Two fermions and an impurity in a one-dimensional trap

Two identical fermions A of mass 3 and an atom B of mass 4 move on a continuous line, each in a harmonic trap with ħ = ω = 1. Pairs repel by gδ(x − x′), with g(AB) = 3. E is the third level of odd parity of the internal motion, without the centre of mass's ½.

Bounds are rounded outwards (lower ones down, upper ones up). Gaps come from the printed numbers.

In mass-scaled coordinates this is a plane oscillator, where a pair of reduced mass μ makes a δ line of strength γ = g√μ: 3√(12/7) = 3.9279 for AB. Each ordering fills a wedge of angle φ, with cos²φ = (3/2) × (12/7)/3² = 2/7 (57.688°) for AAB and cos²φ = (12/7) × (12/7)/4² = 9/49 (64.623°) for ABA. Free levels are 2, 4, 4, 6, 6, 6, 8, 8, …, and hard cores on all three pairs give 3 + 180°/64.623° in ABA, so 4 ≤ E ≤ 5.786.

In the free states with (2, 1) and (0, 3) quanta along and across AA, √π V = 2 × 3.9279 × [[0.1822, 0.2777], [0.2777, 155/343]] ≈ [[1.431, 2.182], [2.182, 3.550]], with eigenvalues 0.065 and 4.916, so first order estimates 4 + 4.916/√π = 6.774, beyond even the hard-core value.

Weinstein weakens each line by letting it act on only n Hermite modes. With G their free resolvent, each negative eigenvalue of 1/γ + G(ε) is a level lifted above ε. Take ε = 4.41 and the mode x exp(−x²/2), which leaves 2.91 for the motion across. On one line G = Γ(−1.205)/2Γ(−0.705) = −0.5483. Between lines whose directions differ by θ, √π G = Σⱼ C(2j, j) 4⁻ʲ cos²ʲ⁻¹θ (cos²θ − 2j sin²θ)/(2j + 2 − ε):
AB and the other AB, θ = 180° − 64.623°: −√(9/49) × [−1/2.41 + (71/98)/0.41 − (4077/19208)/1.59 − 0.0497/3.59 − 0.0108/5.59 + …], so the whole series gives G = −0.2908.
On the normalized difference of the AB modes, 1/γ + G = 0.2546 − 0.5483 + 0.2908 ≈ −0.0029. Of three free levels under 4.41, two can stay, so E ≥ 4.41. At 4.46, 0.037 lifts zero of three, too few.

Rayleigh–Ritz with polynomials in each wedge's polar coordinates gives upper bounds. Gaps are relative to the shift from 4, about 1.21.
n | trial functions | lower | upper | gap | time
1 | hard cores | 4.41 | 5.79 | 114% | 40 ms
2 | hard cores | 5.13 | 5.79 | 55% | 50 ms
4 | 40 | 5.2028 | 5.2057 | 0.24% | 40 ms
8 | 84 | 5.20522 | 5.20549 | 0.022% | 40 ms
16 | 180 | 5.205453 | 5.205490 | 0.0031% | 60 ms
32 | 288 | 5.2054841 | 5.2054897 | 0.00046% | 0.21 s
So 5.2054841 ≤ E ≤ 5.2054897.

The same methods enclose the other low levels of this symmetry.
level | free | bounds (lower at n = 8) | all cores hard
lowest | 2 | [3.289737, 3.289805] | 1 + 180°/64.623° ≈ 3.785 in ABA
second | 4 | [4.031027, 4.031029] | 1 + 180°/57.688° ≈ 4.120 in AAB
fourth | 6 | [6.026947, 6.026954] | 3 + 180°/57.688° ≈ 6.120 in AAB
fifth | 6 | [6.906780, 6.906785] | 1 + 360°/57.688° ≈ 7.240 in AAB
sixth | 6 | [7.13962, 7.14032] | 5 + 180°/64.623° ≈ 7.785 in ABA

Scaling all couplings:
g(AB) | lower at n = 16 | upper
0.3 | 4.2480638 | 4.2480644
1.5 | 4.855435 | 4.855452
6 | 5.477947 | 5.477997
30 | 5.729113 | 5.729159